Raising a lower bound one three-body moment at a time: 5 electrons in 5 orbitals of NC···H···CH=CH₂ with H1 2.35 Å from C2 and 1.08 Å from C4

The reacting complex NC···H···CH=CH₂, with H1 2.35 Å from C2 and 1.08 Å from C4, in a straight line. Bond lengths in Å: C2–N 1.14. We keep 5 electrons in 5 atom-centred combinations of ROHF/6-31G orbitals of the doublet, and freeze the other 24. They are 1 = s(H1), 2 = sp(C4→H1), 3 = p(C2), 4 = p(N), 5 = sp(C2).

Let a_p and b_p remove an up and a down electron from orbital p, and E_pq = a_p†a_q + b_p†b_q. Then H = Σ h_pq E_pq + ½ Σ (pq|rs) (E_pq E_rs − δ_qr E_ps) is defined by these rounded integrals, with h_pq = h_qp and (pq|rs) = (qp|rs) = (rs|pq). Any others are set to zero. That can drop small repulsion integrals, apart from their mean field, which we add to h. With that and the rounding, this H is only a model of the active space. Energies are in millihartree.
h11 = −1530, h22 = −1437, h33 = −1722, h44 = −1517, h55 = −1961, h12 = −460, h15 = −52, h25 = 11, h34 = −183
(11|11) = 835, (11|22) = 502, (11|33) = 232, (11|44) = 154, (11|55) = 278, (22|22) = 811, (22|33) = 167, (22|44) = 122, (22|55) = 188, (33|33) = 637, (33|44) = 374, (33|55) = 570, (44|44) = 759, (44|55) = 346, (55|55) = 660
(12|12) = 13, (15|15) = 3, (34|34) = 5, (35|35) = 68, (45|45) = 5
(11|12) = 19, (11|15) = −10, (11|25) = −3, (11|34) = −4, (22|12) = −2, (22|15) = −8, (22|34) = −2, (33|15) = −12, (33|25) = 10, (33|34) = −6, (44|15) = −4, (44|34) = −13, (55|15) = −11, (55|25) = 12, (55|34) = −15
(13|35) = −2, (23|35) = 2, (35|45) = −7

E₀ is the lowest energy of this finite-basis H for N↑ = 3 up and N↓ = 2 down electrons. Write u_p = a_p†a_p and d_p = b_p†b_p for the occupations. ⟨H⟩ is linear in the moments, the expectation values of normal-ordered products, which make up the reduced density matrices (RDMs). As H is real, we can take the state to be real, so that a product and its adjoint have the same moment. Minimizing ⟨H⟩ over all values of the moments that meet a chosen set of necessary conditions is a semidefinite program, and gives a lower bound (the variational 2-RDM method, or bootstrap).

The N-representability conditions that we impose are:
- Sum rules: ⟨(N↑ − 3)X⟩ = ⟨(N↓ − 2)X⟩ = 0, where X is 1, a_p†a_q or b_p†b_q.
- Products of occupations have the moments of some probability distribution over determinants. Any other moment has the box bounds ±0.5.
- The square O†O has ⟨O†O⟩ ≥ 0 for every real combination O of the operators in a chosen basis, so that their moment matrix ⟨A†B⟩ is positive semidefinite. It has a block for each way of changing N↑ and N↓: a†a (with b†b and 1), a†b, b†a, aa, ba, bb, a†a†, a†b†, b†b†, a, b, a† and b†. Complete blocks give the P (pair), Q (hole pair) and G (particle–hole) conditions.

This H is small enough to diagonalize, so we do that first. To make a trial state, we take the main kets of the exact lowest state, and optimize and round their amplitudes. This trial state, which we don't normalize, gives an upper bound. In its kets, pq creates the singlet pair a_p†b_q† + a_q†b_p†, pp creates a_p†b_p†, and a lone p creates a_p†.
ψ = 50|12 34 5⟩ + 47|22 34 5⟩ + 37|11 34 5⟩ + 34|12 44 5⟩ + 31|22 44 5⟩ + 29|12 33 5⟩ + 27|22 33 5⟩ + 26|11 44 5⟩ + 21|11 33 5⟩ + 8|12 35 4⟩ + 7|22 35 4⟩ + 6|11 35 4⟩ − 4|11 34 2⟩ + 4|22 34 1⟩ − 4|34 55 2⟩ − 4|44 55 2⟩ − 3|11 33 2⟩ + 3|22 33 1⟩ − 3|34 55 1⟩ − 3|44 55 1⟩
Its energy is U ≈ −6317.763, and its correlation energy, counted from the determinant of its most occupied natural orbitals, is 48. The orbitals hold 0.91, 1.10, 0.95, 1.05 and 1.00 electrons, each rounded separately. By the gap we mean U minus the lower bound, and by a gain or loss a rise or fall of the lower bound.

Let T be a product that moves one or two electrons, and let Π project on a pattern of occupations of some spin orbitals that T leaves alone, its spectators. The Cauchy–Schwarz inequality gives |⟨ΠT⟩| ≤ √(⟨ΠT†T⟩⟨ΠTT†⟩), which is the condition from a 2×2 moment matrix. For T = a1†a2, say, T†T = u2(1 − u1) and TT† = u1(1 − u2). So the right side has the probabilities of the determinants that ΠT acts on and leads to, and our distribution gives both. With one spectator for a T that moves two electrons, or two for a T that moves one, the left sides for all the patterns share a single new three-body moment z: the average of T times the spectators' occupations. Each confines z to an interval, and if the intervals don't meet, the minimizer is ruled out.

We start with these operators in the basis:
Complete blocks: a†a†, a†b†, b†b†
The bound is then −6628.

At each step we add one three-body moment with its inequalities. A candidate's conflict is the highest lower end of its intervals minus the lowest upper end, which is never positive in a true state. We work it out for every new moment whose patterns can all occur. Where it is positive, we shortlist the moments with the largest conflicts, the best by a cheap score that uses ψ, and a few at random. We try each candidate by solving again, and keep the best. Those that we show or work through are picked afterwards: the winner, and a random sample of the others. Choices are made before rounding, and ties or very near ties are broken arbitrarily. Gains, losses and computed bounds follow from the rounded gaps, so a very small gain or loss shows as zero. Moments, matrix entries, weights and other diagnostics are each rounded from unrounded values, so they can disagree in the last digits, or show as zero when small. Numbers are computed in floating point unless they are called proved. Proved bounds are rounded outwards, and the windows between them come from the printed numbers, as do percentages. By the minimizer we mean the optimal moments, taken near their analytic centre if they aren't unique.

Step 1. The gap is 310. We try 15 candidates, and show 9.
The off-diagonal moments that lower the minimizer's energy most, relative to ψ, are ⟨b1†b5⟩ = 0.35 (0.04 in ψ; coefficient −104 in ⟨H⟩, counting every term with this moment), ⟨a1†a5⟩ = 0.19 (0.04 in ψ; coefficient −104 in ⟨H⟩) and ⟨b3†b4⟩ = 0.49 (0.45 in ψ; coefficient −366 in ⟨H⟩).
The minimizer's likeliest determinants have these probabilities (and in ψ): u2u4u5d1d5 0.17 (0.0000), u1u4u5d2d5 0.17 (0.0000), u1u3u5d2d4 0.13 (0.11), u2u3u5d1d4 0.11 (0.11), u2u4u5d1d3 0.088 (0.081), u1u4u5d2d3 0.082 (0.081), u2u3u5d4d5 0.068 (0.0007).
(a) Take T = b1†b2 and z = ⟨u2u5T⟩. The minimizer has ⟨T⟩ = 0.50 (0.488 in ψ; coefficient −920 in ⟨H⟩), ⟨u2T⟩ = 0.37 (0.27 in ψ; coefficient −4 in ⟨H⟩) and ⟨u5T⟩ = 0.43 (0.48 in ψ; coefficient 0 in ⟨H⟩).
For u2 = 1 and u5 = 1, |z| ≤ √(0.037 × 0.36) = 0.12.
For u2 = 1 and u5 = 0, |⟨u2T⟩ − z| ≤ √(0 × 0.0031) = 0.00, so 0.37 ≤ z ≤ 0.37.
For u2 = 0 and u5 = 1, |⟨u5T⟩ − z| ≤ √(0.42 × 0) = 0.00, so 0.43 ≤ z ≤ 0.43.
For u2 = 0 and u5 = 0, |⟨T⟩ − ⟨u2T⟩ − ⟨u5T⟩ + z| ≤ √(0 × 0.0072) = 0.00, so 0.30 ≤ z ≤ 0.30.
The conflict is 0.31, and adding z gains 58.
(b) Take T = b3†b4 and z = ⟨u4d5T⟩. The minimizer has ⟨T⟩ = 0.49 (0.45 in ψ; coefficient −366 in ⟨H⟩), ⟨u4T⟩ = 0.46 (0.23 in ψ; coefficient −26 in ⟨H⟩) and ⟨d5T⟩ = 0.29 (0.00 in ψ; coefficient −16 in ⟨H⟩).
For u4 = 1 and d5 = 1, |z| ≤ √(0 × 0.041) = 0.00.
For u4 = 1 and d5 = 0, |⟨u4T⟩ − z| ≤ √(0 × 0.18) = 0.00, so 0.46 ≤ z ≤ 0.46.
For u4 = 0 and d5 = 1, |⟨d5T⟩ − z| ≤ √(0.13 × 0) = 0.00, so 0.29 ≤ z ≤ 0.29.
For u4 = 0 and d5 = 0, |⟨T⟩ − ⟨u4T⟩ − ⟨d5T⟩ + z| ≤ √(0.23 × 0) = 0.00, so 0.26 ≤ z ≤ 0.26.
The conflict is 0.46, and adding z gains 96.
Other candidates:
T | spectators | conflict | gain
b1†b2 | u1, d3 | 0.30 | 61
b1†b2 | u2, d3 | 0.35 | 63
b1†b2 | u2, d5 | 0.29 | 65
a1†b1†b3a3 | d4 | 0.23 | 1
b3†b4 | u3, u4 | 0.46 | 90
b3†b4 | u4, d2 | 0.46 | 92
a1†b5†b3a4 | u5 | 0.22 | 1
We keep T = b3†b4 with spectators u4 and d5.

Step 2. The gap is 213.5. We try 21 candidates, and show 8.
(a) Take T = b1†b2 and z = ⟨u1u2T⟩. The minimizer has ⟨T⟩ = 0.50 (0.488 in ψ; coefficient −920 in ⟨H⟩), ⟨u1T⟩ = 0.20 (0.217 in ψ; coefficient 38 in ⟨H⟩) and ⟨u2T⟩ = 0.35 (0.27 in ψ; coefficient −4 in ⟨H⟩).
For u1 = 1 and u2 = 1, |z| ≤ √(0 × 0) = 0.00.
For u1 = 1 and u2 = 0, |⟨u1T⟩ − z| ≤ √(0.35 × 0) = 0.00, so 0.20 ≤ z ≤ 0.20.
For u1 = 0 and u2 = 1, |⟨u2T⟩ − z| ≤ √(0 × 0.34) = 0.00, so 0.35 ≤ z ≤ 0.35.
For u1 = 0 and u2 = 0, |⟨T⟩ − ⟨u1T⟩ − ⟨u2T⟩ + z| ≤ √(0.041 × 0) = 0.00, so 0.05 ≤ z ≤ 0.05.
The conflict is 0.35, and adding z gains 77.6.
(b) Take T = b2†b5 and z = ⟨u5d1T⟩. The minimizer has ⟨T⟩ = −0.21 (0.04 in ψ; coefficient 22 in ⟨H⟩), ⟨u5T⟩ = −0.18 (0.04 in ψ; coefficient 24 in ⟨H⟩) and ⟨d1T⟩ = −0.46 (0.00 in ψ; coefficient −6 in ⟨H⟩).
For u5 = 1 and d1 = 1, |z| ≤ √(0 × 0) = 0.00.
For u5 = 1 and d1 = 0, |⟨u5T⟩ − z| ≤ √(0.194 × 0.39) = 0.28, so −0.46 ≤ z ≤ 0.10.
For u5 = 0 and d1 = 1, |⟨d1T⟩ − z| ≤ √(0 × 0) = 0.00, so −0.46 ≤ z ≤ −0.46.
For u5 = 0 and d1 = 0, |⟨T⟩ − ⟨u5T⟩ − ⟨d1T⟩ + z| ≤ √(0.069 × 0.0075) = 0.02, so −0.45 ≤ z ≤ −0.41.
The conflict is 0.46, and adding z gains 54.5.
Other candidates:
T | spectators | conflict | gain
b1†b2 | u1, u3 | 0.29 | 77.0
b1†b2 | u2, d3 | 0.35 | 77.8
b1†b2 | u2, d4 | 0.35 | 79.4
a2†b1†b5a5 | d4 | 0.057 | 1.0
b2†b5 | u1, d1 | 0.48 | 57.5
b2†b5 | u2, d1 | 0.46 | 58.7
We keep T = b1†b2 with spectators u2 and d4.

Step 3. The gap is 134.1. We try 19 candidates, and show 11.
Off the diagonal, the energy is lowered most by ⟨b1†b5⟩ = 0.43 (0.04 in ψ; coefficient −104 in ⟨H⟩), ⟨a3†b5†b3a5⟩ = −0.12 (−0.05 in ψ; coefficient 136 in ⟨H⟩), ⟨u3b1†b5⟩ = 0.38 (0.01 in ψ; coefficient −24 in ⟨H⟩) and ⟨u5b1†b5⟩ = 0.43 (0.04 in ψ; coefficient −22 in ⟨H⟩).
(a) Take T = b1†b5 and z = ⟨u1u2T⟩. The minimizer has ⟨T⟩ = 0.43 (0.04 in ψ; coefficient −104 in ⟨H⟩), ⟨u1T⟩ = 0.10 (0.01 in ψ; coefficient −20 in ⟨H⟩) and ⟨u2T⟩ = 0.06 (0.02 in ψ; coefficient −16 in ⟨H⟩).
For u1 = 1 and u2 = 1, |z| ≤ √(0.024 × 0) = 0.00.
For u1 = 1 and u2 = 0, |⟨u1T⟩ − z| ≤ √(0 × 0.12) = 0.00, so 0.10 ≤ z ≤ 0.10.
For u1 = 0 and u2 = 1, |⟨u2T⟩ − z| ≤ √(0.076 × 0.30) = 0.15, so −0.09 ≤ z ≤ 0.21.
For u1 = 0 and u2 = 0, |⟨T⟩ − ⟨u1T⟩ − ⟨u2T⟩ + z| ≤ √(0 × 0.0062) = 0.00, so −0.27 ≤ z ≤ −0.27.
The conflict is 0.37, and adding z gains 21.9.
(b) Take T = b1†b5 and z = ⟨u5d2T⟩. The minimizer has ⟨T⟩ = 0.43 (0.04 in ψ; coefficient −104 in ⟨H⟩), ⟨u5T⟩ = 0.43 (0.04 in ψ; coefficient −22 in ⟨H⟩) and ⟨d2T⟩ = 0.33 (0.00 in ψ; coefficient −16 in ⟨H⟩).
For u5 = 1 and d2 = 1, |z| ≤ √(0.076 × 0) = 0.00.
For u5 = 1 and d2 = 0, |⟨u5T⟩ − z| ≤ √(0 × 0.41) = 0.00, so 0.43 ≤ z ≤ 0.43.
For u5 = 0 and d2 = 1, |⟨d2T⟩ − z| ≤ √(0 × 0) = 0.00, so 0.33 ≤ z ≤ 0.33.
For u5 = 0 and d2 = 0, |⟨T⟩ − ⟨u5T⟩ − ⟨d2T⟩ + z| ≤ √(0.024 × 0.023) = 0.02, so 0.31 ≤ z ≤ 0.35.
The conflict is 0.43, and adding z gains 61.5.
Other candidates:
T | spectators | conflict | gain
a1†a2 | u5, d5 | 0.035 | 0.9
b1†b5 | u1, u3 | 0.36 | 28.7
b1†b5 | u2, u4 | 0.37 | 30.2
b1†b5 | u2, d3 | 0.37 | 31.3
b1†b5 | u3, u4 | 0.33 | 29.1
b1†b5 | u3, u5 | 0.38 | 27.1
b1†b5 | u3, d2 | 0.33 | 58.2
b2†b5 | u1, u3 | 0.41 | 10.7
b2†b5 | u1, d3 | 0.42 | 16.8
We keep T = b1†b5 with spectators u5 and d2.

Step 4. The gap is 72.6. We try 17 candidates, and show 10.
The minimizer's likeliest determinants have these probabilities (and in ψ): u1u3u5d2d4 0.14 (0.11), u2u4u5d1d3 0.13 (0.081), u2u3u5d1d4 0.11 (0.11), u1u4u5d2d3 0.10 (0.081), u2u4u5d2d5 0.10 (0.0000), u2u3u5d2d4 0.084 (0.10), u1u4u5d1d4 0.052 (0.031).
(a) Take T = b1†b5 and z = ⟨u2u3T⟩. The minimizer has ⟨T⟩ = 0.13 (0.04 in ψ; coefficient −104 in ⟨H⟩), ⟨u2T⟩ = −0.22 (0.02 in ψ; coefficient −16 in ⟨H⟩) and ⟨u3T⟩ = 0.35 (0.01 in ψ; coefficient −24 in ⟨H⟩).
For u2 = 1 and u3 = 1, |z| ≤ √(0.012 × 0.17) = 0.05.
For u2 = 1 and u3 = 0, |⟨u2T⟩ − z| ≤ √(0.123 × 0.15) = 0.14, so −0.36 ≤ z ≤ −0.08.
For u2 = 0 and u3 = 1, |⟨u3T⟩ − z| ≤ √(0.00011 × 0.038) = 0.00, so 0.35 ≤ z ≤ 0.35.
For u2 = 0 and u3 = 0, |⟨T⟩ − ⟨u2T⟩ − ⟨u3T⟩ + z| ≤ √(0.0033 × 0.10) = 0.02, so −0.02 ≤ z ≤ 0.02.
The conflict is 0.43, and adding z gains 3.4.
(b) Take T = b2†b5 and z = ⟨u1d4T⟩. The minimizer has ⟨T⟩ = −0.15 (0.04 in ψ; coefficient 22 in ⟨H⟩), ⟨u1T⟩ = 0.24 (0.02 in ψ; coefficient −6 in ⟨H⟩) and ⟨d4T⟩ = 0.16 (0.03 in ψ; coefficient 0 in ⟨H⟩).
For u1 = 1 and d4 = 1, |z| ≤ √(0.012 × 0.17) = 0.05.
For u1 = 1 and d4 = 0, |⟨u1T⟩ − z| ≤ √(0.013 × 0.12) = 0.04, so 0.20 ≤ z ≤ 0.28.
For u1 = 0 and d4 = 1, |⟨d4T⟩ − z| ≤ √(0.010 × 0.090) = 0.03, so 0.13 ≤ z ≤ 0.19.
For u1 = 0 and d4 = 0, |⟨T⟩ − ⟨u1T⟩ − ⟨d4T⟩ + z| ≤ √(0.0016 × 0.030) = 0.01, so 0.54 ≤ z ≤ 0.56.
The conflict is 0.49, and adding z gains 11.4.
Other candidates:
T | spectators | conflict | gain
b1†b5 | u1, u2 | 0.53 | 2.8
b1†b5 | u1, u3 | 0.49 | 3.7
b1†b5 | u1, u4 | 0.37 | 1.6
b1†b5 | u1, d3 | 0.38 | 4.5
b1†b5 | u2, u4 | 0.49 | 2.8
b1†b5 | u2, d2 | 0.34 | 4.3
a1†b1†b3a4 | d5 | 0.13 | 0.3
a4†b3†b5a5 | d4 | 0.10 | 7.4
We keep T = b2†b5 with spectators u1 and d4.

Step 5. The gap is 61.2. We try 21 candidates, and show 7.
Off the diagonal, the energy is lowered most by ⟨a3†b3†b5a5⟩ = −0.07 (0.00 in ψ; coefficient 136 in ⟨H⟩), ⟨b1†b5⟩ = 0.13 (0.04 in ψ; coefficient −104 in ⟨H⟩), ⟨a3†b5†b3a5⟩ = −0.12 (−0.05 in ψ; coefficient 136 in ⟨H⟩) and ⟨a1†a5⟩ = 0.12 (0.04 in ψ; coefficient −104 in ⟨H⟩).
(a) Take T = a1†a5 and z = ⟨u2d2T⟩. The minimizer has ⟨T⟩ = 0.121 (0.04 in ψ; coefficient −104 in ⟨H⟩), ⟨u2T⟩ = 0.115 (0.04 in ψ; coefficient −16 in ⟨H⟩) and ⟨d2T⟩ = −0.009 (0.020 in ψ; coefficient −16 in ⟨H⟩).
For u2 = 1 and d2 = 1, |z| ≤ √(0.22 × 0) = 0.000.
For u2 = 1 and d2 = 0, |⟨u2T⟩ − z| ≤ √(0.311 × 0.0253) = 0.089, so 0.026 ≤ z ≤ 0.204.
For u2 = 0 and d2 = 1, |⟨d2T⟩ − z| ≤ √(0.0059 × 0.00015) = 0.001, so −0.010 ≤ z ≤ −0.008.
For u2 = 0 and d2 = 0, |⟨T⟩ − ⟨u2T⟩ − ⟨d2T⟩ + z| ≤ √(0.000069 × 0.015) = 0.001, so −0.016 ≤ z ≤ −0.014.
The conflict is 0.040, and adding z gains 1.2.
(b) Take T = a1†b3†b5a4 and z = ⟨u2T⟩. The minimizer has ⟨T⟩ = −0.36 (0.00 in ψ; coefficient 0 in ⟨H⟩).
For u2 = 1, |z| ≤ √(0.11 × 0) = 0.00.
For u2 = 0, |⟨T⟩ − z| ≤ √(0 × 0.029) = 0.00, so −0.36 ≤ z ≤ −0.36.
The conflict is 0.36, and adding z gains 0.8.
Other candidates:
T | spectators | conflict | gain
a3†a4 | d2, d4 | 0.080 | 11.4
b1†b5 | u4, d4 | 0.17 | 0.7
b3†b4 | u3, u4 | 0.11 | 3.0
b3†b4 | u3, d1 | 0.11 | 2.9
b3†b4 | u3, d5 | 0.11 | 2.8
We keep T = a3†a4 with spectators d2 and d4.

Step 6. The gap is 49.8. We try 18 candidates, and show 7.
(a) Take T = b1†b5 and z = ⟨u4u5T⟩. The minimizer has ⟨T⟩ = 0.104 (0.04 in ψ; coefficient −104 in ⟨H⟩), ⟨u4T⟩ = −0.068 (0.02 in ψ; coefficient −8 in ⟨H⟩) and ⟨u5T⟩ = 0.082 (0.04 in ψ; coefficient −22 in ⟨H⟩).
For u4 = 1 and u5 = 1, |z| ≤ √(0.0164 × 0.207) = 0.058.
For u4 = 1 and u5 = 0, |⟨u4T⟩ − z| ≤ √(0.0117 × 0.021) = 0.016, so −0.084 ≤ z ≤ −0.052.
For u4 = 0 and u5 = 1, |⟨u5T⟩ − z| ≤ √(0 × 0.20) = 0.000, so 0.082 ≤ z ≤ 0.082.
For u4 = 0 and u5 = 0, |⟨T⟩ − ⟨u4T⟩ − ⟨u5T⟩ + z| ≤ √(0.014 × 0) = 0.000, so −0.090 ≤ z ≤ −0.090.
The conflict is 0.172, and adding z gains 1.6.
(b) Take T = a1†b3†b2a3 and z = ⟨u5T⟩. The minimizer has ⟨T⟩ = −0.164 (0.00 in ψ; coefficient 0 in ⟨H⟩).
For u5 = 1, |z| ≤ √(0.085 × 0.0311) = 0.051.
For u5 = 0, |⟨T⟩ − z| ≤ √(0.0011 × 0.011) = 0.003, so −0.167 ≤ z ≤ −0.161.
The conflict is 0.110, and adding z gains 0.0.
Other candidates:
T | spectators | conflict | gain
b1†b5 | u3, u5 | 0.14 | 1.0
b1†b5 | u4, d3 | 0.18 | 1.0
a1†b3†b5a3 | u4 | 0.32 | 1.1
a1†b3†b5a3 | u5 | 0.34 | 1.2
a1†b3†b5a3 | d4 | 0.32 | 1.1
We keep T = b1†b5 with spectators u4 and u5.

Step 7. The gap is 48.2. We try 21 candidates, and show 9.
Off the diagonal, the energy is lowered most by ⟨a3†b5†b3a5⟩ = −0.14 (−0.05 in ψ; coefficient 136 in ⟨H⟩), ⟨a3†b3†b5a5⟩ = −0.06 (0.00 in ψ; coefficient 136 in ⟨H⟩), ⟨a1†a5⟩ = 0.12 (0.04 in ψ; coefficient −104 in ⟨H⟩) and ⟨b1†b5⟩ = 0.09 (0.04 in ψ; coefficient −104 in ⟨H⟩).
The minimizer's likeliest determinants have these probabilities (and in ψ): u2u3u5d1d4 0.12 (0.11), u1u3u5d2d4 0.12 (0.11), u2u4u5d1d3 0.10 (0.081), u1u4u5d2d3 0.090 (0.081), u2u3u5d2d4 0.083 (0.10), u1u4u5d2d4 0.066 (0.053), u2u4u5d2d3 0.060 (0.073).
(a) Take T = b1†b5 and z = ⟨u2d4T⟩. The minimizer has ⟨T⟩ = 0.094 (0.04 in ψ; coefficient −104 in ⟨H⟩), ⟨u2T⟩ = −0.059 (0.02 in ψ; coefficient −16 in ⟨H⟩) and ⟨d4T⟩ = −0.057 (0.02 in ψ; coefficient −8 in ⟨H⟩).
For u2 = 1 and d4 = 1, |z| ≤ √(0.0214 × 0.169) = 0.060.
For u2 = 1 and d4 = 0, |⟨u2T⟩ − z| ≤ √(0.0185 × 0.130) = 0.049, so −0.108 ≤ z ≤ −0.010.
For u2 = 0 and d4 = 1, |⟨d4T⟩ − z| ≤ √(0.0010 × 0.083) = 0.009, so −0.066 ≤ z ≤ −0.048.
For u2 = 0 and d4 = 0, |⟨T⟩ − ⟨u2T⟩ − ⟨d4T⟩ + z| ≤ √(0 × 0.046) = 0.000, so −0.210 ≤ z ≤ −0.210.
The conflict is 0.150, and adding z gains 2.2.
(b) Take T = a1†b3†b5a3 and z = ⟨u2T⟩. The minimizer has ⟨T⟩ = 0.37 (0.00 in ψ; coefficient −4 in ⟨H⟩).
For u2 = 1, |z| ≤ √(0.016 × 0) = 0.00.
For u2 = 0, |⟨T⟩ − z| ≤ √(0.0057 × 0.12) = 0.03, so 0.34 ≤ z ≤ 0.40.
The conflict is 0.34, and adding z gains 1.1.
Other candidates:
T | spectators | conflict | gain
a1†a5 | d2, d4 | 0.057 | 0.6
b1†b5 | u1, u3 | 0.20 | 0.9
b1†b5 | u1, d3 | 0.14 | 0.7
b1†b5 | u2, u3 | 0.22 | 1.8
b1†b5 | u3, u4 | 0.19 | 1.3
b1†b5 | u3, u5 | 0.19 | 1.2
b1†b5 | u3, d3 | 0.24 | 1.3
We keep T = b1†b5 with spectators u2 and d4.

Step 8. The gap is 46.0. We try 17 candidates, and show 10.
(a) Take T = a1†a5 and z = ⟨u2d5T⟩. The minimizer has ⟨T⟩ = 0.115 (0.04 in ψ; coefficient −104 in ⟨H⟩), ⟨u2T⟩ = 0.110 (0.04 in ψ; coefficient −16 in ⟨H⟩) and ⟨d5T⟩ = 0.144 (0.00 in ψ; coefficient −22 in ⟨H⟩).
For u2 = 1 and d5 = 1, |z| ≤ √(0.0123 × 0.022) = 0.016.
For u2 = 1 and d5 = 0, |⟨u2T⟩ − z| ≤ √(0.51 × 0.00085) = 0.021, so 0.089 ≤ z ≤ 0.131.
For u2 = 0 and d5 = 1, |⟨d5T⟩ − z| ≤ √(0.0052 × 0.0048) = 0.005, so 0.139 ≤ z ≤ 0.149.
For u2 = 0 and d5 = 0, |⟨T⟩ − ⟨u2T⟩ − ⟨d5T⟩ + z| ≤ √(0.000050 × 0.014) = 0.001, so 0.138 ≤ z ≤ 0.140.
The conflict is 0.123, and adding z gains 3.1.
(b) Take T = a1†a5 and z = ⟨u4d5T⟩. The minimizer has ⟨T⟩ = 0.115 (0.04 in ψ; coefficient −104 in ⟨H⟩), ⟨u4T⟩ = 0.057 (0.02 in ψ; coefficient −8 in ⟨H⟩) and ⟨d5T⟩ = 0.144 (0.00 in ψ; coefficient −22 in ⟨H⟩).
For u4 = 1 and d5 = 1, |z| ≤ √(0.015 × 0.016) = 0.015.
For u4 = 1 and d5 = 0, |⟨u4T⟩ − z| ≤ √(0.237 × 0.0144) = 0.058, so −0.001 ≤ z ≤ 0.115.
For u4 = 0 and d5 = 1, |⟨d5T⟩ − z| ≤ √(0.0023 × 0.011) = 0.005, so 0.139 ≤ z ≤ 0.149.
For u4 = 0 and d5 = 0, |⟨T⟩ − ⟨u4T⟩ − ⟨d5T⟩ + z| ≤ √(0.28 × 0.00085) = 0.015, so 0.071 ≤ z ≤ 0.101.
The conflict is 0.124, and adding z gains 1.7.
Other candidates:
T | spectators | conflict | gain
a1†a2 | u5, d4 | 0.0055 | 0.2
a1†a5 | u3, d5 | 0.12 | 2.5
a1†a5 | d2, d5 | 0.14 | 1.4
a1†a5 | d3, d5 | 0.13 | 1.4
a1†a5 | d4, d5 | 0.12 | 1.6
a1†b3†b5a3 | u4 | 0.31 | 0.8
a1†b3†b5a3 | u5 | 0.33 | 0.9
a1†b3†b5a3 | d1 | 0.32 | 0.8
We keep T = a1†a5 with spectators u2 and d5.

Step 9. The gap is 42.9. We try 21 candidates, and show 9.
Off the diagonal, the energy is lowered most by ⟨a3†b5†b3a5⟩ = −0.13 (−0.05 in ψ; coefficient 136 in ⟨H⟩), ⟨a3†b3†b5a5⟩ = −0.06 (0.00 in ψ; coefficient 136 in ⟨H⟩), ⟨a1†a5⟩ = 0.10 (0.04 in ψ; coefficient −104 in ⟨H⟩) and ⟨b1†b5⟩ = 0.09 (0.04 in ψ; coefficient −104 in ⟨H⟩).
(a) Take T = b2†b5 and z = ⟨u3d1T⟩. The minimizer has ⟨T⟩ = −0.102 (0.04 in ψ; coefficient 22 in ⟨H⟩), ⟨u3T⟩ = −0.164 (0.02 in ψ; coefficient 20 in ⟨H⟩) and ⟨d1T⟩ = −0.188 (0.00 in ψ; coefficient −6 in ⟨H⟩).
For u3 = 1 and d1 = 1, |z| ≤ √(0.018 × 0.00034) = 0.002.
For u3 = 1 and d1 = 0, |⟨u3T⟩ − z| ≤ √(0.0039 × 0.271) = 0.033, so −0.197 ≤ z ≤ −0.131.
For u3 = 0 and d1 = 1, |⟨d1T⟩ − z| ≤ √(0 × 0) = 0.000, so −0.188 ≤ z ≤ −0.188.
For u3 = 0 and d1 = 0, |⟨T⟩ − ⟨u3T⟩ − ⟨d1T⟩ + z| ≤ √(0.0149 × 0.244) = 0.060, so −0.310 ≤ z ≤ −0.190.
The conflict is 0.188, and adding z gains 6.0.
(b) Take T = b2†b5 and z = ⟨u3d3T⟩. The minimizer has ⟨T⟩ = −0.102 (0.04 in ψ; coefficient 22 in ⟨H⟩), ⟨u3T⟩ = −0.164 (0.02 in ψ; coefficient 20 in ⟨H⟩) and ⟨d3T⟩ = 0.119 (0.01 in ψ; coefficient 16 in ⟨H⟩).
For u3 = 1 and d3 = 1, |z| ≤ √(0.00071 × 0.068) = 0.007.
For u3 = 1 and d3 = 0, |⟨u3T⟩ − z| ≤ √(0.0210 × 0.204) = 0.065, so −0.229 ≤ z ≤ −0.099.
For u3 = 0 and d3 = 1, |⟨d3T⟩ − z| ≤ √(0.0071 × 0.144) = 0.032, so 0.087 ≤ z ≤ 0.151.
For u3 = 0 and d3 = 0, |⟨T⟩ − ⟨u3T⟩ − ⟨d3T⟩ + z| ≤ √(0.0078 × 0.099) = 0.028, so 0.029 ≤ z ≤ 0.085.
The conflict is 0.186, and adding z gains 2.0.
Other candidates:
T | spectators | conflict | gain
b2†b5 | u1, d1 | 0.19 | 4.6
b2†b5 | u2, d1 | 0.19 | 4.7
a1†b5†b3a3 | d1 | 0.28 | 3.6
a1†b5†b3a3 | d2 | 0.28 | 3.6
a1†b5†b3a3 | d4 | 0.29 | 3.6
a1†b5†b3a4 | u3 | 0.37 | 2.1
a1†b5†b3a4 | u5 | 0.36 | 1.8
We keep T = b2†b5 with spectators u3 and d1.

Step 10. The gap is 36.9. We try 20 candidates, and show 8.
The minimizer's likeliest determinants have these probabilities (and in ψ): u2u3u5d1d4 0.13 (0.11), u1u3u5d2d4 0.11 (0.11), u2u4u5d1d3 0.11 (0.081), u1u4u5d2d3 0.082 (0.081), u2u3u5d2d4 0.076 (0.10), u1u4u5d2d4 0.069 (0.053), u2u4u5d1d4 0.045 (0.053).
(a) Take T = a1†b5†b3a3 and z = ⟨d4T⟩. The minimizer has ⟨T⟩ = 0.31 (0.00 in ψ; coefficient −4 in ⟨H⟩).
For d4 = 1, |z| ≤ √(0 × 0.0052) = 0.00.
For d4 = 0, |⟨T⟩ − z| ≤ √(0.071 × 0) = 0.00, so 0.31 ≤ z ≤ 0.31.
The conflict is 0.31, and adding z gains 3.7.
(b) Take T = a2†b5†b3a3 and z = ⟨u1T⟩. The minimizer has ⟨T⟩ = −0.29 (0.00 in ψ; coefficient 4 in ⟨H⟩).
For u1 = 1, |z| ≤ √(0.047 × 0.0050) = 0.02.
For u1 = 0, |⟨T⟩ − z| ≤ √(0 × 0.041) = 0.00, so −0.29 ≤ z ≤ −0.29.
The conflict is 0.27, and adding z gains 3.2.
Other candidates:
T | spectators | conflict | gain
a2†b1†b3a4 | u3 | 0.072 | 0.0
a1†b3†b5a3 | d4 | 0.27 | 0.4
a1†b5†b3a3 | u2 | 0.29 | 3.6
a1†b5†b3a3 | u4 | 0.31 | 4.1
a1†b5†b3a4 | d1 | 0.36 | 1.5
a1†b5†b3a4 | d2 | 0.36 | 1.4
We keep T = a1†b5†b3a3 with spectator u4.

Step 11. The gap is 32.8. We try 21 candidates, and show 9.
Off the diagonal, the energy is lowered most by ⟨a3†b5†b3a5⟩ = −0.13 (−0.05 in ψ; coefficient 136 in ⟨H⟩), ⟨a3†b3†b5a5⟩ = −0.07 (0.00 in ψ; coefficient 136 in ⟨H⟩), ⟨a1†a5⟩ = 0.09 (0.04 in ψ; coefficient −104 in ⟨H⟩) and ⟨b1†b5⟩ = 0.08 (0.04 in ψ; coefficient −104 in ⟨H⟩).
(a) Take T = a3†a4 and z = ⟨u1d4T⟩. The minimizer has ⟨T⟩ = 0.447 (0.460 in ψ; coefficient −366 in ⟨H⟩), ⟨u1T⟩ = 0.200 (0.209 in ψ; coefficient −8 in ⟨H⟩) and ⟨d4T⟩ = 0.252 (0.268 in ψ; coefficient −26 in ⟨H⟩).
For u1 = 1 and d4 = 1, |z| ≤ √(0.0662 × 0.203) = 0.116.
For u1 = 1 and d4 = 0, |⟨u1T⟩ − z| ≤ √(0.161 × 0.0052) = 0.029, so 0.171 ≤ z ≤ 0.229.
For u1 = 0 and d4 = 1, |⟨d4T⟩ − z| ≤ √(0.1142 × 0.149) = 0.130, so 0.122 ≤ z ≤ 0.382.
For u1 = 0 and d4 = 0, |⟨T⟩ − ⟨u1T⟩ − ⟨d4T⟩ + z| ≤ √(0.146 × 0.1187) = 0.132, so −0.127 ≤ z ≤ 0.137.
The conflict is 0.055, and adding z gains 0.0.
(b) Take T = a1†b4†b5a3 and z = ⟨u2T⟩. The minimizer has ⟨T⟩ = −0.33 (0.00 in ψ; coefficient 0 in ⟨H⟩).
For u2 = 1, |z| ≤ √(0.0034 × 0) = 0.00.
For u2 = 0, |⟨T⟩ − z| ≤ √(0.0047 × 0.063) = 0.02, so −0.35 ≤ z ≤ −0.31.
The conflict is 0.31, and adding z gains 0.4.
Other candidates:
T | spectators | conflict | gain
a3†a4 | u1, d3 | 0.057 | 0.0
a3†a4 | u2, d4 | 0.084 | 0.1
b1†b2 | u2, d5 | 0.040 | 1.3
b2†b5 | u2, u5 | 0.014 | 0.1
a1†b4†b5a3 | u4 | 0.31 | 0.4
a1†b4†b5a3 | d2 | 0.31 | 0.4
a1†b4†b5a3 | d3 | 0.31 | 0.4
We keep T = b1†b2 with spectators u2 and d5.

Step 12. The gap is 31.5. We try 21 candidates, and show 8.
(a) Take T = a1†a2 and z = ⟨u4d3T⟩. The minimizer has ⟨T⟩ = 0.487 (0.4878 in ψ; coefficient −920 in ⟨H⟩), ⟨u4T⟩ = 0.254 (0.231 in ψ; coefficient 0 in ⟨H⟩) and ⟨d3T⟩ = 0.192 (0.201 in ψ; coefficient 0 in ⟨H⟩).
For u4 = 1 and d3 = 1, |z| ≤ √(0.1200 × 0.165) = 0.141.
For u4 = 1 and d3 = 0, |⟨u4T⟩ − z| ≤ √(0.148 × 0.0771) = 0.107, so 0.147 ≤ z ≤ 0.361.
For u4 = 0 and d3 = 1, |⟨d3T⟩ − z| ≤ √(0.12 × 0) = 0.000, so 0.192 ≤ z ≤ 0.192.
For u4 = 0 and d3 = 0, |⟨T⟩ − ⟨u4T⟩ − ⟨d3T⟩ + z| ≤ √(0.1583 × 0.196) = 0.176, so −0.217 ≤ z ≤ 0.135.
The conflict is 0.057, and adding z gains 0.7.
(b) Take T = a3†a4 and z = ⟨u2d3T⟩. The minimizer has ⟨T⟩ = 0.449 (0.460 in ψ; coefficient −366 in ⟨H⟩), ⟨u2T⟩ = 0.252 (0.2516 in ψ; coefficient −4 in ⟨H⟩) and ⟨d3T⟩ = 0.212 (0.192 in ψ; coefficient −12 in ⟨H⟩).
For u2 = 1 and d3 = 1, |z| ≤ √(0.120 × 0.119) = 0.119.
For u2 = 1 and d3 = 0, |⟨u2T⟩ − z| ≤ √(0.1352 × 0.167) = 0.150, so 0.102 ≤ z ≤ 0.402.
For u2 = 0 and d3 = 1, |⟨d3T⟩ − z| ≤ √(0.16 × 0) = 0.000, so 0.212 ≤ z ≤ 0.212.
For u2 = 0 and d3 = 0, |⟨T⟩ − ⟨u2T⟩ − ⟨d3T⟩ + z| ≤ √(0.0586 × 0.196) = 0.107, so −0.092 ≤ z ≤ 0.122.
The conflict is 0.093, and adding z gains 0.3.
Other candidates:
T | spectators | conflict | gain
a3†a4 | u1, d3 | 0.081 | 0.3
a3†a4 | u2, d4 | 0.089 | 0.1
b3†b4 | u2, u4 | 0.11 | 0.2
a1†b4†b5a3 | u2 | 0.29 | 0.4
a1†b4†b5a3 | u4 | 0.28 | 0.4
a1†b4†b5a3 | u5 | 0.28 | 0.4
We keep T = a1†a2 with spectators u4 and d3.

Step 13. The gap is 30.8. We try 19 candidates, and show 10.
Off the diagonal, the energy is lowered most by ⟨a3†b5†b3a5⟩ = −0.14 (−0.05 in ψ; coefficient 136 in ⟨H⟩), ⟨a3†b3†b5a5⟩ = −0.06 (0.00 in ψ; coefficient 136 in ⟨H⟩), ⟨a1†a5⟩ = 0.08 (0.04 in ψ; coefficient −104 in ⟨H⟩) and ⟨b1†b5⟩ = 0.059 (0.036 in ψ; coefficient −104 in ⟨H⟩).
The minimizer's likeliest determinants have these probabilities (and in ψ): u2u3u5d1d4 0.12 (0.11), u1u3u5d2d4 0.12 (0.11), u2u4u5d1d3 0.095 (0.081), u1u4u5d2d3 0.095 (0.081), u2u3u5d2d4 0.079 (0.10), u1u4u5d2d4 0.059 (0.053), u2u4u5d2d3 0.057 (0.073).
(a) Take T = a1†b4†b5a3 and z = ⟨u2T⟩. The minimizer has ⟨T⟩ = −0.29 (0.00 in ψ; coefficient 0 in ⟨H⟩).
For u2 = 1, |z| ≤ √(0.010 × 0) = 0.00.
For u2 = 0, |⟨T⟩ − z| ≤ √(0.00023 × 0.090) = 0.00, so −0.29 ≤ z ≤ −0.29.
The conflict is 0.29, and adding z gains 0.4.
(b) Take T = a3†b5†b3a5 and z = ⟨d2T⟩. The minimizer has ⟨T⟩ = −0.136 (−0.05 in ψ; coefficient 136 in ⟨H⟩).
For d2 = 1, |z| ≤ √(0.152 × 0.0032) = 0.022.
For d2 = 0, |⟨T⟩ − z| ≤ √(0.128 × 0.0091) = 0.034, so −0.170 ≤ z ≤ −0.102.
The conflict is 0.080, and adding z gains 3.6.
Other candidates:
T | spectators | conflict | gain
a1†a5 | u2, d1 | 0.11 | 0.7
a1†b1†b2a5 | u3 | 0.0075 | 0.0
a1†b3†b5a3 | u2 | 0.29 | 0.4
a1†b3†b5a3 | u4 | 0.27 | 0.3
a1†b3†b5a3 | u5 | 0.28 | 0.4
a1†b3†b5a3 | d1 | 0.27 | 0.3
a1†b4†b5a3 | u5 | 0.28 | 0.4
a3†b5†b3a5 | d1 | 0.079 | 3.6
We keep T = a3†b5†b3a5 with spectator d2.

Step 14. The gap is 27.19. We try 20 candidates, and show 11.
Take T = a3†b3†b5a5 and z = ⟨u2T⟩. The minimizer has ⟨T⟩ = −0.052 (0.00 in ψ; coefficient 136 in ⟨H⟩).
For u2 = 1, |z| ≤ √(0.0115 × 0.017) = 0.014.
For u2 = 0, |⟨T⟩ − z| ≤ √(0.0011 × 0.0051) = 0.002, so −0.054 ≤ z ≤ −0.050.
The conflict is 0.036, and adding z gains 2.15.
Other candidates:
T | spectators | conflict | gain
b3†b4 | u1, u2 | 0.023 | 0.04
a1†b3†b5a3 | u2 | 0.29 | 0.87
a1†b3†b5a3 | u4 | 0.27 | 0.74
a1†b3†b5a3 | u5 | 0.28 | 0.83
a1†b3†b5a3 | d1 | 0.27 | 0.75
a2†b3†b5a3 | u4 | 0.21 | 0.56
a2†b3†b5a3 | u5 | 0.24 | 0.74
a2†b3†b5a3 | d4 | 0.21 | 0.56
a1†b4†b5a3 | d2 | 0.28 | 0.74
a1†b4†b5a4 | u2 | 0.29 | 0.47
We keep T = a3†b3†b5a5 with spectator u2.

Step 15. The gap is 25.04. We try 21 candidates, and show 11.
Off the diagonal, the energy is lowered most by ⟨a1†a5⟩ = 0.09 (0.04 in ψ; coefficient −104 in ⟨H⟩), ⟨a3†b5†b3a5⟩ = −0.077 (−0.052 in ψ; coefficient 136 in ⟨H⟩), ⟨a3†b3†b5a5⟩ = −0.022 (0.000 in ψ; coefficient 136 in ⟨H⟩) and ⟨b1†b5⟩ = 0.059 (0.036 in ψ; coefficient −104 in ⟨H⟩).
(a) Take T = a1†b4†b5a3 and z = ⟨u2T⟩. The minimizer has ⟨T⟩ = −0.31 (0.00 in ψ; coefficient 0 in ⟨H⟩).
For u2 = 1, |z| ≤ √(0.012 × 0) = 0.00.
For u2 = 0, |⟨T⟩ − z| ≤ √(0.00080 × 0.10) = 0.01, so −0.32 ≤ z ≤ −0.30.
The conflict is 0.30, and adding z gains 0.69.
(b) Take T = a1†b5†b4a3 and z = ⟨u4T⟩. The minimizer has ⟨T⟩ = −0.30 (0.00 in ψ; coefficient 0 in ⟨H⟩).
For u4 = 1, |z| ≤ √(0 × 0.0031) = 0.00.
For u4 = 0, |⟨T⟩ − z| ≤ √(0.21 × 0) = 0.00, so −0.30 ≤ z ≤ −0.30.
The conflict is 0.30, and adding z gains 0.91.
Other candidates:
T | spectators | conflict | gain
a3†a4 | u5, d3 | 0.050 | 0.37
b3†b4 | u2, u3 | 0.056 | 0.43
b3†b4 | u3, u4 | 0.061 | 0.38
b3†b4 | u3, d2 | 0.056 | 0.34
a1†b3†b5a3 | u2 | 0.26 | 0.80
a1†b3†b5a3 | u4 | 0.24 | 0.62
b1†b4†b3b2 | u1 | 0.013 | 0.02
a1†b5†b4a3 | u5 | 0.30 | 0.87
a1†b5†b4a3 | d3 | 0.30 | 0.87
We keep T = a1†b5†b4a3 with spectator u4.

Step 16. The gap is 24.13. We try 17 candidates, and show 9.
The minimizer's likeliest determinants have these probabilities (and in ψ): u2u3u5d1d4 0.12 (0.11), u1u3u5d2d4 0.12 (0.11), u1u4u5d2d3 0.087 (0.081), u2u4u5d1d3 0.087 (0.081), u2u3u5d2d4 0.084 (0.10), u1u4u5d2d4 0.058 (0.053), u2u4u5d2d3 0.051 (0.073).
Take T = a1†b4†b5a3 and z = ⟨u4T⟩. The minimizer has ⟨T⟩ = −0.32 (0.00 in ψ; coefficient 0 in ⟨H⟩).
For u4 = 1, |z| ≤ √(0.0091 × 0.10) = 0.03.
For u4 = 0, |⟨T⟩ − z| ≤ √(0.0020 × 0) = 0.00, so −0.32 ≤ z ≤ −0.32.
The conflict is 0.29, and adding z gains 0.52.
Other candidates:
T | spectators | conflict | gain
a1†a5 | u2, d1 | 0.035 | 0.45
b1†b5 | u1, u5 | 0.014 | 0.03
a1†b3†b5a3 | u2 | 0.25 | 0.66
a1†b3†b5a3 | u4 | 0.23 | 0.52
a1†b3†b5a3 | d1 | 0.23 | 0.54
a1†b3†b5a3 | d2 | 0.23 | 0.54
a3†b3†b2a5 | u1 | 0.010 | 0.01
a1†b4†b5a3 | u5 | 0.30 | 0.57
We keep T = a1†b3†b5a3 with spectator u2.

With 16 three-body moments, the bound is −6341.23 and the gap is 23.47. We stop here to keep the program small. This is what each of the earlier moments is now worth:
T | spectators | gain when added | loss if removed now
b3†b4 | u4, d5 | 96 | 135.5
b1†b2 | u2, d4 | 79.4 | 0.79
b1†b5 | u5, d2 | 61.5 | 16.5
b2†b5 | u1, d4 | 11.4 | 2.02
a3†a4 | d2, d4 | 11.4 | 17.5
b1†b5 | u4, u5 | 1.6 | 2.35
b1†b5 | u2, d4 | 2.2 | 0.76
a1†a5 | u2, d5 | 3.1 | 3.84
b2†b5 | u3, d1 | 6.0 | 7.5
a1†b5†b3a3 | u4 | 4.1 | 0.74
b1†b2 | u2, d5 | 1.3 | 1.87
a1†a2 | u4, d3 | 0.7 | 1.01
a3†b5†b3a5 | d2 | 3.6 | 2.17
a3†b3†b5a5 | u2 | 2.15 | 2.47
a1†b5†b4a3 | u4 | 0.91 | 0.77
For comparison, complete P, Q and G conditions with our distribution over determinants but none of these inequalities would leave a gap of 2.053. Adding the T1 and T2 conditions as well, ⟨O†O + OO†⟩ ≥ 0 for every cubic O, would leave 1.878.

The sum-of-squares certificate for the conditions that we chose, rounded to rational numbers and verified in exact arithmetic, proves E₀ ≥ −6341.24.

With the trial state, we have proved −6341.24 ≤ E₀ ≤ −6317.76, a window of 23.48, or 49% of ψ's correlation energy. Our earlier diagonalization gave E₀ ≈ −6319.64, so the lower bound is off by 21.60 and the upper by 1.88.